Quantum Max Cut on a graph with 7 vertices and 8 edges

On 7 qubits, hᵢⱼ = (1 − SWAPᵢⱼ)/2 projects on a singlet. Bound the top eigenvalue λ of Σ hᵢⱼ over the 8 edges 1–2, 2–3, 2–4, 2–7, 3–4, 4–5, 5–6, 6–7.

Bounds are rounded outwards (lower ones down, upper ones up). Percentages come from the printed bounds, and the share of λ that the matching achieves is rounded down.

Any state's score bounds λ from below. A maximum cut, {1,3,5,7} | {2,4,6}, misses 2–4, and scores 7/2 as a product state. Singlets on the matching 2–7, 3–4, 5–6 leave 1/4 on the other edges, and score 3 + 5/4 = 4.25.

From above, a star of d edges has Σh ≤ (d+1)/2, so the positive parts of 2⟨h⟩ − 1 form a fractional matching. Its dual, yᵢ + yⱼ ≥ 1 with y = 1 on {2,4,6} (0 elsewhere), gives λ ≤ (8 + 3)/2 = 5.5.

Squares of Hermitian operators are nonnegative, and expand by h² = h and {hᵢⱼ, hᵢₖ} = (hᵢⱼ + hᵢₖ − hⱼₖ)/2.
  (6 − 3(h₁₂ + h₂₇) − 2h₂₃ − h₂₄)² = 36 − 18(h₁₂ + h₂₇) − 13h₂₃ − 7h₂₄ − 3(h₁₃ + h₃₇) − 1.5(h₁₄ + h₄₇) − 4.5h₁₇ − h₃₄, weight 16
  (4 − h₂₄ − 2h₃₄ − 3h₄₅)² = 16 − 4.5h₂₄ − 8h₃₄ − 10.5h₄₅ − h₂₃ − 1.5h₂₅ − 3h₃₅, weight 27
  (3 − 2(h₅₆ + h₆₇))² = 9 − 6(h₅₆ + h₆₇) − 2h₅₇, weight 48
  (3 − 2(h₂₃ + h₂₄ + h₃₄))² = 9 − 6(h₂₃ + h₂₄ + h₃₄), weight 9
The weighted sum is ≥ 0, with constant 16×36 + 27×16 + 48×9 + 9×9 = 1521. Dropping non-edges, each coefficient of −h should reach 288:
  1–2: 16×18 = 288
  2–3: 16×13 + 27×1 + 9×6 = 289
  2–4: 16×7 + 27×4.5 + 9×6 = 287.5, short by 0.5
  2–7: 16×18 = 288
  3–4: 16×1 + 27×8 + 9×6 = 286, short by 2
  4–5: 27×10.5 = 283.5, short by 4.5
  5–6: 48×6 = 288
  6–7: 48×6 = 288
Since h ≤ 1, λ ≤ (1521 + 7)/288 < 5.3056.

Diagonalization certifies 4.90771 ≤ λ ≤ 4.90772. Measured from the lower end, the stars are 12% off and these squares 8.1%. At level k of a hierarchy, a semidefinite program finds the best sum of squares of degree-k polynomials in Paulis or swaps:
  Pauli level 1 (21 moments): λ ≤ 6.5880, 34% off
  swap level 1 (126 moments): λ ≤ 4.9520, 0.90% off
  Pauli level 2 (126 moments): λ ≤ 4.9120, 0.087% off
  swap level 2 (231 moments, 1 s): λ ≤ 4.90772, <0.001% off

Uncertified ⟨h⟩ at swap level 1 (in brackets, the top eigenstate): 0.80 (0.80) on 1–2, 0.50 (0.50) on 2–3, 0.23 (0.18) on 2–4, 0.57 (0.57) on 2–7, 0.70 (0.73) on 3–4, 0.74 (0.73) on 4–5, 0.63 (0.64) on 5–6, 0.78 (0.76) on 6–7.

Total spin 7/2 scores 0. For each lower total spin S, the top eigenvalue, and its bound from swap level 1 with ⟨hS²⟩ = S(S+1)⟨h⟩ imposed:
  S = 5/2, irrep [6,1], dimension 7 − 1 = 6: 2.591; bound 2.592
  S = 3/2, irrep [5,2], dimension 21 − 7 = 14: 4.186; bound 4.221
  S = 1/2, irrep [4,3], dimension 35 − 21 = 14: 4.908; bound 4.945
Only S = 1/2 has a bound reaching λ.

By the printed squares alone, the matching achieves 4.25/5.3056 ≥ 80.1% of λ.